Raising a lower bound with T1 and T2 operators, a few at a time: 8 electrons in 6 orbitals of the cation O=[OH+]

The cation HO₂⁺ (SMILES O=[OH+], with its heavy atoms numbered from the left). It lies in the xy plane. Bond lengths in Å: O1–O2 1.17; O2–H 1.05. We keep 8 electrons in 6 atom-centred combinations of RHF/def2-SVP orbitals, and freeze the other 8. They are 1 = sp(O2→H), 2 = s(H), 3 = sp(O2), 4 = pz(O1), 5 = pz(O2), 6 = p(O1).

Let a_p and b_p remove an up and a down electron from orbital p, and E_pq = a_p†a_q + b_p†b_q. Then H = Σ h_pq E_pq + ½ Σ (pq|rs) (E_pq E_rs − δ_qr E_ps) is defined by these rounded integrals, with h_pq = h_qp and (pq|rs) = (qp|rs) = (rs|pq). Any others are set to zero. That can drop small repulsion integrals, apart from their mean field, which we add to h. With that and the rounding, this H is only a model of the active space. Energies are in millihartree.
h11 = −5612, h22 = −3358, h33 = −5318, h44 = −4310, h55 = −5204, h66 = −4339, h12 = −367, h13 = −151, h16 = −81, h23 = −164, h26 = 18, h36 = 107, h45 = −110
(11|11) = 1080, (11|22) = 537, (11|33) = 741, (11|44) = 379, (11|55) = 811, (11|66) = 384, (22|22) = 759, (22|33) = 384, (22|44) = 261, (22|55) = 415, (22|66) = 267, (33|33) = 954, (33|44) = 366, (33|55) = 766, (33|66) = 369, (44|44) = 839, (44|55) = 404, (44|66) = 764, (55|55) = 839, (55|66) = 398, (66|66) = 861
(12|12) = 19, (13|13) = 52, (15|15) = 85, (16|16) = 3, (23|23) = 11, (25|25) = 6, (35|35) = 92, (36|36) = 3, (45|45) = 5, (46|46) = 43
(11|12) = 6, (11|13) = 32, (11|16) = −24, (11|23) = −3, (11|36) = −5, (11|45) = −13, (22|12) = 39, (22|13) = 17, (22|16) = −9, (22|23) = −44, (22|26) = −4, (22|36) = −4, (22|45) = −2, (33|12) = −26, (33|13) = 12, (33|16) = −6, (33|23) = 36, (33|26) = −3, (33|36) = 9, (33|45) = −15, (44|13) = −23, (44|16) = 4, (44|23) = 9, (44|45) = −7, (55|12) = −13, (55|13) = 14, (55|16) = −8, (55|23) = 18, (55|45) = −8, (66|13) = −27, (66|16) = 5, (66|23) = 9, (66|36) = 2, (66|45) = −6
(12|13) = 2, (12|23) = −6, (13|16) = −6, (13|23) = −9, (13|36) = 2, (13|45) = −5, (14|15) = −5, (14|35) = −5, (15|25) = 4, (15|34) = −5, (15|35) = 44, (15|46) = 3, (16|45) = 2, (25|35) = 7, (34|35) = −7, (35|46) = −2, (36|45) = −2

E₀ is the lowest energy of this finite-basis H for 8 electrons with total spin 0. ⟨H⟩ is linear in the moments γ_pq = ⟨E_pq⟩ and Γ(pq|rs) = ⟨E_pq E_rs⟩ − δ_qr γ_ps, the spin-free one- and two-electron reduced density matrices (RDMs). As H is real, we can take the state to be real, with γ_pq = γ_qp and Γ(pq|rs) = Γ(rs|pq) = Γ(qp|sr). Minimizing ⟨H⟩ over all values of the moments that meet a chosen set of necessary conditions is a semidefinite program, and gives a lower bound (the variational 2-RDM method, or bootstrap).

Our operators are the excitations E_pq, the triplet excitations M_pq = √6 b_p†a_q, the singlet pairs S_pq = b_q a_p + b_p a_q, the triplet pairs T_pq = √6 a_q a_p, the hole pairs S† and T†, and c_p = √2 a_p and c†. The square roots only clear fractions. Averaging a state over all directions of its spin leaves γ and Γ unchanged, so we always do so, for trial states too. Then γ and Γ determine the averages of our operators' products, through ⟨a_p†a_q⟩ = γ_pq/2, ⟨a_p†b_r†b_s a_q⟩ = [2Γ(pq|rs) + Γ(ps|rq)]/6 and ⟨a_p†a_r†a_s a_q⟩ = [Γ(pq|rs) − Γ(ps|rq)]/6, and the same with a and b exchanged.

The N-representability conditions that we impose are:
- Sum rules, two for the number of electrons and one for the total spin: Σ γ_pp = 8, Σ_r Γ(pq|rr) = 7γ_pq and Σ_r Γ(pr|rq) = −2γ_pq.
- The square O†O has ⟨O†O⟩ ≥ 0 for every real combination O of the operators in a chosen basis, so that their moment matrix ⟨A†B⟩ is positive semidefinite. It has a block for each type of operator, and the constant 1 counts as type E. Complete blocks give the P (S, T), Q (S†, T†) and G (E, M) conditions.

For a cubic operator O, the three-body terms cancel in the anticommutator {O†, O} = O†O + OO†, which we take as its square. So ⟨{O†, O}⟩ ≥ 0 is one more condition on the same moments (Erdahl). Cubic operators in the basis get blocks of their own, with entries ⟨{A†, B}⟩. The blocks Ec and Ma hold the products E_pq c_r (spin 1/2) and M_pq a_r (spin 3/2), and if complete they give the T2 condition. Sc and Ta hold S_pq c_r (spin 1/2) and T_pq a_r (spin 3/2), and give T1. Not all are independent, as S_pq c_r + S_qr c_p + S_rp c_q = 0.

This H is small enough to diagonalize, so we do that first. To make a trial state, we take the main kets of the exact lowest state, and optimize and round their amplitudes. This trial state, which we don't normalize, gives an upper bound. In its kets, pq creates the singlet pair a_p†b_q† + a_q†b_p†, and pp creates a_p†b_p†.
ψ = 500|11 33 45 66⟩ + 397|11 33 55 66⟩ + 322|12 33 45 66⟩ + 288|12 33 55 66⟩ + 211|11 33 44 66⟩ + 132|22 33 55 66⟩ + 121|22 33 45 66⟩ + 113|12 33 44 66⟩ − 78|11 26 33 45⟩ − 68|11 33 44 55⟩ − 49|11 26 33 44⟩ − 47|12 33 44 55⟩ − 44|11 26 33 55⟩ + 40|11 36 44 55⟩ + 38|22 33 44 66⟩ + 32|16 22 33 45⟩ − 28|16 33 44 55⟩ + 25|12 36 44 55⟩ − 24|11 44 55 66⟩ − 21|22 33 44 55⟩ + 20|15 24 33 66⟩ + 20|16 22 33 55⟩ + 17|16 22 33 44⟩ − 14|33 44 55 66⟩ − 13|12 44 55 66⟩ − 13|26 33 44 55⟩ − 12|11 23 55 66⟩ − 11|11 22 45 66⟩ − 11|11 22 55 66⟩ − 10|13 22 45 66⟩ + 10|22 36 44 55⟩ − 9|11 23 45 66⟩ − 8|13 22 55 66⟩ + 6|11 26 44 55⟩ + 5|11 22 33 44⟩ − 5|11 22 33 66⟩ + 5|11 22 36 45⟩ − 5|11 23 44 66⟩ + 5|11 24 35 66⟩ + 4|11 22 33 45⟩ − 4|11 22 44 66⟩ − 4|11 23 44 55⟩ − 4|22 44 55 66⟩ + 3|11 22 36 55⟩ + 3|13 22 44 55⟩ − 3|13 22 44 66⟩ − 3|16 22 44 55⟩ + 2|15 22 33 46⟩
Its energy is U ≈ −24869.998, and its correlation energy, counted from the determinant of its most occupied natural orbitals, is 77. The orbitals hold 1.50, 0.53, 1.99, 0.82, 1.21 and 1.95 electrons. By the gap we mean U minus the lower bound, and by a gain or loss a rise or fall of the lower bound. We also use E₀ to judge our progress and decide when to stop.

We start with every linear and quadratic operator in the basis. The bound is then −24874.26.

At each step we look for single operators or small groups that would rule out the current minimizer, and shortlist them, mainly by cheap estimates that use ψ. We try each candidate by solving again, and keep the one that raises the bound most per operator. Those that we show or work through are picked afterwards: the winner, and a sample that favours large gains and violations. Choices are made before rounding, and ties or very near ties are broken arbitrarily. Gains, losses and computed bounds follow from the rounded gaps, so a very small gain or loss shows as zero. Moments, matrix entries, weights and other diagnostics are each rounded from unrounded values, so they can disagree in the last digits, or show as zero when small. Numbers are computed in floating point unless they are called proved. Proved bounds are rounded outwards, and the windows between them come from the printed numbers, as do percentages. By the minimizer we mean the optimal moments, taken near their analytic centre if they aren't unique.

The dual solution is a certificate: it writes ⟨H⟩ as the bound plus nonnegative terms, such as weighted squares. A term's slack is its value in ψ, so the slacks add up to the gap and show where the bound, or ψ, falls short. In a tight certificate, an operator's square can therefore have a large weight only if the operator nearly annihilates ψ. A certificate's split into squares isn't unique, so squares that we quote in different places can come from different splits.

Step 1. The gap is 4.26. We try 12 candidates, and show 5.
Slack in each block or other part of the certificate, leaving out any that rounds to zero: E 1.94, M 0.71, S 0.10, S† 0.68, T† 0.83.
Terms with most slack, taking at most one from each block: the square of E44 + 0.72 E66 + 0.45 E54 − 1.41 + … with weight 213 has 1.0; the square of T12† + 0.28 T16† + 0.14 T45† − 0.13 T23† + … with weight 113 has 0.42; the square of M22 − 0.65 M31 − 0.59 M54 − 0.53 M45 + … with weight 21 has 0.40.
The off-diagonal moments that lower the minimizer's energy most, relative to ψ, are Γ(15|51) = −0.940 (−0.917 in ψ; coefficient 85 in ⟨H⟩, counting every term with this moment), γ16 = 0.128 (0.117 in ψ; coefficient −162 in ⟨H⟩) and γ36 = −0.021 (−0.013 in ψ; coefficient 214 in ⟨H⟩).
Gains from some candidates: M22a6, M44a6, M52a4 and M54a6 → 0.38; M41a2, M42a6, M51a2 and M62a4 → 0.08; M42a5, M44a6 and M54a6 → 0.01; M44a6, M52a4 and M54a6 → 0.27; S15c2, S25c1, S25c6 and S56c2 → 0.01.
A larger group can help where its members can't. So when progress is slow, we may also add many of a block's operators at once, and repeatedly drop those that the certificate needs least. Of the groups along the way that are small enough for one step (never over 14) and keep over 15% of the gain that the pruning starts with, we take the one that gains most per operator. Blocks that are hardly violated or lack fewer than four operators are left out. A dash means that the operators added gain too little to be worth pruning, or that pruning left no such group. In blocks Ec, Ma and Sc the pruning starts from only 64 of the missing operators.
block | lowest eigenvalue if complete | missing operators | gain from all | group left by pruning | its gain | per operator
Ec | −0.031 | 216 | 4.05 | E41c5, E42c4, E42c5, E44c2, E45c1, E45c2, E45c6, E51c4, E52c4, E52c5, E54c2, E66c2, E66c6 | 0.34 | 0.026
Ma | −0.034 | 90 | 2.93 | M12a6, M44a6, M52a4, M52a5, M54a6 | 0.50 | 0.10
Sc | −0.035 | 90 | 1.81 | – | – | –
We keep M12a6, M44a6, M52a4, M52a5 and M54a6.

Step 2. The gap is 3.76. We try 34 candidates, and show 4.
Gains from some candidates: M41a5 → 0.05; M42a5, M51a4 and M61a2 → 0.22; M42a5 and M61a2 → 0.13; M61a6 → 0.02.
We again add many operators at once and prune them. In blocks Ec, Ma and Sc the pruning starts from only 64 of the missing operators.
block | lowest eigenvalue if complete | missing operators | gain from all | group left by pruning | its gain | per operator
Ec | −0.021 | 216 | 3.55 | E14c5, E15c4, E41c5, E42c4, E42c5, E44c1, E44c2, E45c1, E45c2, E52c4, E52c5, E54c1, E54c2, E55c1 | 0.07 | 0.005
Ma | −0.025 | 85 | 2.43 | M11a2, M21a6, M42a5, M51a4, M61a2 | 0.48 | 0.10
Sc | −0.022 | 90 | 1.34 | S14c2, S15c2, S24c1, S25c1, S26c5, S34c1, S34c2, S35c1, S35c2, S35c6, S56c2 | 0.24 | 0.022
We keep M11a2, M21a6, M42a5, M51a4 and M61a2.

Step 3. The gap is 3.28. We try 32 candidates, and show 4.
Gains from some candidates: M22a6 → 0.09; M41a5 → 0.07; M55a6 → 0.02; S12c6, S22c1 and S22c6 → 0.00.
We again add many operators at once and prune them. In blocks Ec, Ma and Sc the pruning starts from only 64 of the missing operators.
block | lowest eigenvalue if complete | missing operators | gain from all | group left by pruning | its gain | per operator
Ec | −0.018 | 216 | 3.07 | – | – | –
Ma | −0.029 | 80 | 1.95 | M11a6, M34a5, M41a2, M41a4, M41a6, M51a6, M62a4, M64a5 | 0.45 | 0.056
Sc | −0.031 | 90 | 1.11 | S12c6, S13c2, S22c1, S22c6, S23c1, S36c1 | 0.10 | 0.017
We keep M22a6, which takes two electrons from s(H) and p(O1) and puts one into s(H).

In tables, O combines the new operators, and perhaps some already in the basis, so that its square has a negative average at the minimizer.

Step 4. The gap is 3.19. We try 30 candidates, and show 4.
Slack by part: E 1.18, M 0.26, S 0.06, S† 0.45, T† 0.76, Ma 0.48.
Off the diagonal, the energy is lowered most by γ36 = −0.020 (−0.013 in ψ; coefficient 214 in ⟨H⟩), γ16 = 0.125 (0.117 in ψ; coefficient −162 in ⟨H⟩), Γ(15|51) = −0.933 (−0.917 in ψ; coefficient 85 in ⟨H⟩) and γ13 = 0.0148 (0.0121 in ψ; coefficient −302 in ⟨H⟩).
The minimizer has Γ(11|44) = 1.279 (1.256 in ψ) and Γ(22|44) = 0.429 (0.410 in ψ). For A = M41a2, B = M61a5 and C = M42a6,
⟨{A†, A}⟩ = 3γ44 + Γ(11|22) − 2Γ(11|44) − Γ(12|21) − Γ(14|41) − 2Γ(22|44) − Γ(24|42) = 0.036
⟨{A†, B}⟩ = −Γ(24|65) − 2Γ(25|64) = 0.110, ⟨{B†, B}⟩ = 3γ66 + Γ(11|55) − 2Γ(11|66) − Γ(15|51) − Γ(16|61) − 2Γ(55|66) − Γ(56|65) = 0.66
⟨{A†, C}⟩ = Γ(12|26) + Γ(14|46) − Γ(16|22) + 2Γ(16|44) = −0.165, ⟨{B†, C}⟩ = 0, ⟨{C†, C}⟩ = 3γ44 − 2Γ(22|44) + Γ(22|66) − Γ(24|42) − Γ(26|62) − 2Γ(44|66) − Γ(46|64) = 1.02
So O = A − 0.2B + 0.16C has ⟨{O†, O}⟩ = −0.0083, against 0.012 in ψ.
Adding M41a2, M42a6 and M61a5 gains 0.10, though none of them helps alone.
Other candidates:
add | O | ⟨{O†, O}⟩ | in ψ | gain
M61a6 | M54a6 + 0.41 M44a6 − 0.16 M51a4 + 0.16 M61a6 − 0.12 M42a5 − 0.08 M22a6 | −0.00071 | 0.0052 | 0.06
M41a4 | M42a5 − 0.9 M61a2 − 0.5 M51a4 − 0.47 M41a4 + 0.38 M52a5 + 0.33 M52a4 | −0.0020 | 0.0088 | 0.06
M64a5 | M11a2 − 0.7 M64a5 − 0.62 M51a4 + 0.57 M52a5 + 0.25 M52a4 − 0.1 M22a6 | −0.00054 | 0.015 | 0.06
We keep M61a6, which takes two electrons from sp(O2→H) and p(O1) and puts one into p(O1). The new certificate has M61a6 in the square of M54a6 + 0.43 M44a6 + 0.32 M11a2 + 0.16 M61a6 + …, with weight 40.

Step 5. The gap is 3.13. We try 31 candidates, and show 3.
The minimizer has Γ(11|44) = 1.278 (1.256 in ψ) and Γ(22|44) = 0.428 (0.410 in ψ). For A = M41a2, B = M61a5 and C = M42a6,
⟨{A†, A}⟩ = 3γ44 + Γ(11|22) − 2Γ(11|44) − Γ(12|21) − Γ(14|41) − 2Γ(22|44) − Γ(24|42) = 0.037
⟨{A†, B}⟩ = −Γ(24|65) − 2Γ(25|64) = 0.110, ⟨{B†, B}⟩ = 3γ66 + Γ(11|55) − 2Γ(11|66) − Γ(15|51) − Γ(16|61) − 2Γ(55|66) − Γ(56|65) = 0.66
⟨{A†, C}⟩ = Γ(12|26) + Γ(14|46) − Γ(16|22) + 2Γ(16|44) = −0.166, ⟨{B†, C}⟩ = 0, ⟨{C†, C}⟩ = 3γ44 − 2Γ(22|44) + Γ(22|66) − Γ(24|42) − Γ(26|62) − 2Γ(44|66) − Γ(46|64) = 1.02
So O = A − 0.2B + 0.16C has ⟨{O†, O}⟩ = −0.0076, against 0.012 in ψ.
Adding M41a2, M42a6 and M61a5 gains 0.09, though none of them helps alone.
Other candidates:
add | O | ⟨{O†, O}⟩ | in ψ | gain
M31a3 | (no short one found with round coefficients and a sizeable violation) | – | – | 0.06
M41a4 | M42a5 − M61a2 − 0.5 M51a4 − 0.47 M41a4 + 0.39 M52a5 + 0.32 M52a4 | −0.0032 | 0.0087 | 0.05
We keep M31a3, which takes two electrons from sp(O2→H) and sp(O2) and puts one into sp(O2). The new certificate has M31a3 in the square of M54a6 + 0.93 M11a2 − 0.6 M51a4 + 0.38 M31a3 + …, with weight 17, and its cross terms with M31a3 supply −12 of the coefficient −52 of Γ(12|33) in ⟨H⟩.

Step 6. The gap is 3.07. We try 37 candidates, and show 4.
Terms with most slack: the square of E44 + 0.66 E66 − 0.56 E11 − 1.3 + … with weight 189 has 0.7; the square of T12† + 0.48 T45† + 0.3 T16† − 0.12 T26† + … with weight 70 has 0.36.
The minimizer has Γ(11|44) = 1.278 (1.256 in ψ) and Γ(22|44) = 0.428 (0.410 in ψ). For A = M41a2, B = M41a6 and C = M61a5,
⟨{A†, A}⟩ = 3γ44 + Γ(11|22) − 2Γ(11|44) − Γ(12|21) − Γ(14|41) − 2Γ(22|44) − Γ(24|42) = 0.037
⟨{A†, B}⟩ = Γ(11|26) − Γ(12|61) − Γ(24|46) − 2Γ(26|44) = −0.315, ⟨{B†, B}⟩ = 3γ44 − 2Γ(11|44) + Γ(11|66) − Γ(14|41) − Γ(16|61) − 2Γ(44|66) − Γ(46|64) = 2.52
⟨{A†, C}⟩ = −Γ(24|65) − 2Γ(25|64) = 0.108, ⟨{B†, C}⟩ = −3Γ(46|56) = −0.31, ⟨{C†, C}⟩ = 3γ66 + Γ(11|55) − 2Γ(11|66) − Γ(15|51) − Γ(16|61) − 2Γ(55|66) − Γ(56|65) = 0.66
So O = A + 0.1B − 0.1C has ⟨{O†, O}⟩ = −0.010, against 0.0075 in ψ.
Adding M41a2, M41a6 and M61a5 gains 0.16, though none of them helps alone.
Other candidates:
add | O | ⟨{O†, O}⟩ | in ψ | gain
M41a4 | M61a2 − 0.95 M42a5 + 0.5 M51a4 + 0.45 M41a4 − 0.37 M52a5 − 0.3 M52a4 | −0.0043 | 0.0079 | 0.04
M43a4, M64a5 | M64a5 − 0.3 M11a2 + 0.13 M44a6 − 0.13 M52a5 − 0.1 M43a4 − 0.1 M52a4 | −0.0016 | 0.0071 | 0.05
M51a5 | M61a2 − 0.75 M42a5 − 0.33 M52a4 − 0.28 M51a5 − 0.28 M52a5 + 0.27 M51a4 | −0.0012 | 0.0043 | 0.04
We keep M41a2, M41a6 and M61a5. To see why M41a2 and M41a6 go together, note that M41a2|11 26 33 45⟩ = M41a6|11 33 45 66⟩. These kets have amplitudes −78 and 500 in ψ, so they cancel in M41a2 + 0.16 M41a6. Its square averages to 0.013 in ψ, against 0.048 for M41a2 alone. The new certificate has M41a6 in the square of M41a2 + 0.12 M41a6 − 0.08 M61a5, with weight 32.

Step 7. The gap is 2.914. We try 42 candidates, and show 5.
The minimizer has Γ(11|44) = 1.273 (1.256 in ψ) and Γ(22|44) = 0.424 (0.410 in ψ). For A = M41a2, B = M41a6, C = M61a5 and D = M61a4,
⟨{A†, A}⟩ = 3γ44 + Γ(11|22) − 2Γ(11|44) − Γ(12|21) − Γ(14|41) − 2Γ(22|44) − Γ(24|42) = 0.04443
⟨{A†, B}⟩ = Γ(11|26) − Γ(12|61) − Γ(24|46) − 2Γ(26|44) = −0.3187, ⟨{B†, B}⟩ = 3γ44 − 2Γ(11|44) + Γ(11|66) − Γ(14|41) − Γ(16|61) − 2Γ(44|66) − Γ(46|64) = 2.525
⟨{A†, C}⟩ = −Γ(24|65) − 2Γ(25|64) = 0.0891, ⟨{B†, C}⟩ = −3Γ(46|56) = −0.301, ⟨{C†, C}⟩ = 3γ66 + Γ(11|55) − 2Γ(11|66) − Γ(15|51) − Γ(16|61) − 2Γ(55|66) − Γ(56|65) = 0.659
⟨{A†, D}⟩ = −3Γ(24|64) = −0.0628, ⟨{B†, D}⟩ = −3Γ(46|46) = 0.261, ⟨{C†, D}⟩ = Γ(11|45) − Γ(14|51) − 2Γ(45|66) − Γ(46|65) = −0.595, ⟨{D†, D}⟩ = 3γ66 + Γ(11|44) − 2Γ(11|66) − Γ(14|41) − Γ(16|61) − 2Γ(44|66) − Γ(46|64) = 0.98
So O = A + 0.12B − 0.12C − 0.04D has ⟨{O†, O}⟩ = −0.00055, against 0.0065 in ψ.
Adding M61a4 gains 0.017.
Other candidates:
add | O | ⟨{O†, O}⟩ | in ψ | gain
M12a4 | M41a2 + 0.12 M41a6 − 0.08 M61a5 + 0.02 M12a4 | −0.00042 | 0.0066 | 0.014
M21a3 | (no short one found with round coefficients and a sizeable violation) | – | – | 0.059
M51a2 | M41a2 − 0.3 M51a2 + 0.15 M41a6 − 0.1 M61a5 | −0.0012 | 0.0091 | 0.024
M51a6 | M41a2 + 0.17 M41a6 + 0.07 M51a6 − 0.07 M61a5 | −0.0020 | 0.0062 | 0.057
We keep M21a3, which takes two electrons from sp(O2→H) and sp(O2) and puts one into s(H).

Step 8. The gap is 2.855. We try 40 candidates, and show 6.
The minimizer has Γ(11|44) = 1.273 (1.256 in ψ) and Γ(22|44) = 0.424 (0.410 in ψ). For A = M41a2, B = M41a6, C = M61a5 and D = M11a4,
⟨{A†, A}⟩ = 3γ44 + Γ(11|22) − 2Γ(11|44) − Γ(12|21) − Γ(14|41) − 2Γ(22|44) − Γ(24|42) = 0.04462
⟨{A†, B}⟩ = Γ(11|26) − Γ(12|61) − Γ(24|46) − 2Γ(26|44) = −0.3200, ⟨{B†, B}⟩ = 3γ44 − 2Γ(11|44) + Γ(11|66) − Γ(14|41) − Γ(16|61) − 2Γ(44|66) − Γ(46|64) = 2.525
⟨{A†, C}⟩ = −Γ(24|65) − 2Γ(25|64) = 0.0886, ⟨{B†, C}⟩ = −3Γ(46|56) = −0.302, ⟨{C†, C}⟩ = 3γ66 + Γ(11|55) − 2Γ(11|66) − Γ(15|51) − Γ(16|61) − 2Γ(55|66) − Γ(56|65) = 0.658
⟨{A†, D}⟩ = −3Γ(14|24) = 0.030, ⟨{B†, D}⟩ = −3Γ(14|64) = −0.08, ⟨{C†, D}⟩ = −Γ(14|56) − 2Γ(16|54) = −0.10, ⟨{D†, D}⟩ = 3γ11 − 3Γ(11|11) − Γ(11|44) − 2Γ(14|41) = 1.22
So O = A + 0.12B − 0.09C − 0.02D has ⟨{O†, O}⟩ = −0.00060, against 0.0064 in ψ.
Adding M11a4 gains 0.022.
Other candidates:
add | O | ⟨{O†, O}⟩ | in ψ | gain
M11a4, M61a4 | M41a2 − 0.13 M61a5 + 0.11 M41a6 − 0.05 M61a4 − 0.03 M11a4 | −0.0017 | 0.0057 | 0.051
M11a5 | M41a2 + 0.12 M41a6 − 0.08 M61a5 + 0.02 M11a5 | −0.00033 | 0.0066 | 0.011
M12a4 | M41a2 + 0.12 M41a6 − 0.08 M61a5 + 0.02 M12a4 | −0.00045 | 0.0066 | 0.015
M12a5 | M41a2 + 0.12 M41a6 − 0.1 M61a5 − 0.03 M12a5 | −0.00086 | 0.0068 | 0.029
M51a6 | M41a2 + 0.17 M41a6 + 0.07 M51a6 − 0.07 M61a5 | −0.0020 | 0.0062 | 0.061
We keep M51a6, which takes two electrons from sp(O2→H) and p(O1) and puts one into pz(O2).

Step 9. The gap is 2.794. We try 40 candidates, and show 5.
Gains from some candidates: M12a5 → 0.030; M12a5, M21a4 and M21a5 → 0.049; M32a5 → 0.009; M41a5 → 0.045; M42a4 → 0.033.
We again add many operators at once and prune them. In blocks Ec, Ma and Sc the pruning starts from only 64 of the missing operators.
block | lowest eigenvalue if complete | missing operators | gain from all | group left by pruning | its gain | per operator
Ec | −0.014 | 216 | 2.589 | – | – | –
Ma | −0.019 | 72 | 1.469 | M14a5, M24a5, M34a5, M43a5, M45a6 | 0.272 | 0.054
Sc | −0.019 | 90 | 0.737 | S11c2, S13c2, S22c1, S22c3, S33c1, S36c2, S45c2 | 0.109 | 0.016
We keep M14a5, M24a5, M34a5, M43a5 and M45a6.

Step 10. The gap is 2.522. We try 29 candidates, and show 4.
add | O | ⟨{O†, O}⟩ | in ψ | gain
M12a5, M21a4, M21a5 | M41a2 + 0.12 M41a6 − 0.1 M61a5 − 0.05 M12a5 + 0.05 M21a4 − 0.05 M21a5 | −0.0010 | 0.0061 | 0.058
M21a2 | (no short one found with round coefficients and a sizeable violation) | – | – | 0.120
M22a4 | M41a2 + 0.15 M41a6 − 0.08 M61a5 + 0.05 M51a6 + 0.02 M22a4 | −0.00054 | 0.0058 | 0.021
M41a4 | M34a5 + 0.7 M14a5 + 0.5 M24a5 + 0.4 M42a5 − 0.26 M41a4 − 0.06 M43a5 | −0.0022 | 0.0060 | 0.072
We keep M21a2, which takes two electrons from sp(O2→H) and s(H) and puts one into s(H). The new certificate has M21a2 in the square of M11a2 + 0.92 M34a5 + 0.58 M21a2 + 0.26 M61a2 + …, with weight 28, and its cross terms with M21a2 supply 25 of the coefficient 36 of γ26 in ⟨H⟩.

With 24 operators added, the bound is −24872.400 and the gap is 2.402. We stop here to keep the program small.

Gains from completing one block: Ec → 2.197; Ma → 1.077; Sc → 0.501; Ta → 0.000.
Completing every cubic block would leave a gap of 0.194.

To see which of the first 9 choices still matter, we take each out of the final basis in turn:
operators | gain when added | loss if removed now
M12a6, M44a6, M52a4, M52a5, M54a6 | 0.50 | 1.53
M11a2, M21a6, M42a5, M51a4, M61a2 | 0.48 | 1.09
M22a6 | 0.09 | 0.223
M61a6 | 0.06 | 0.092
M31a3 | 0.06 | 0.039
M41a2, M41a6, M61a5 | 0.16 | 0.285
M21a3 | 0.059 | 0.144
M51a6 | 0.061 | 0.061
M14a5, M24a5, M34a5, M43a5, M45a6 | 0.272 | 0.354

The sum-of-squares certificate for the conditions that we chose, rounded to rational numbers and verified in exact arithmetic, proves E₀ ≥ −24872.401. These are some of its main squares:
weight | operator | slack
225 | E12 + 0.92 E22 − 0.37 E11 − 1.22 + … | 0.20
52 | M11a2 + 0.77 M34a5 + 0.37 M14a5 − 0.32 M54a6 + … | 0.12
45 | M41a2 + 0.16 M41a6 − 0.08 M61a5 + 0.05 M51a6 | 0.27
43 | M61a2 + 0.55 M54a6 − 0.31 M52a4 − 0.3 M42a5 + … | 0.08
26 | M54a6 + 0.43 M44a6 − 0.28 M51a4 − 0.21 M14a5 + … | 0.11
3.7 | M21a2 + 0.94 M21a6 − 0.83 M22a6 − 0.7 M31a3 + … | 0.03
Note that M34a5|11 36 44 55⟩ = M54a6|11 33 44 66⟩. These kets have amplitudes 40 and 211 in ψ, so they cancel in M34a5 − 0.19 M54a6. Its square averages to 0.0070 in ψ, against 0.019 for M34a5 alone.
Note that M54a6|11 33 44 66⟩ = −M44a6|11 33 45 66⟩. These kets have amplitudes 211 and 500 in ψ, so they cancel in M54a6 + 0.42 M44a6. Its square averages to 0.037 in ψ, against 0.33 for M54a6 alone.
Note that M22a6|12 33 45 66⟩ = M21a6|11 33 45 66⟩. These kets have amplitudes 322 and 500 in ψ, so they cancel in M22a6 − 0.64 M21a6. Its square averages to 0.034 in ψ, against 1.3 for M22a6 alone.

With the trial state, we have proved −24872.401 ≤ E₀ ≤ −24869.998, a window of 2.403, or 3.1% of ψ's correlation energy. Our earlier diagonalization gave E₀ ≈ −24870.075, so the lower bound is off by 2.326 and the upper by 0.077.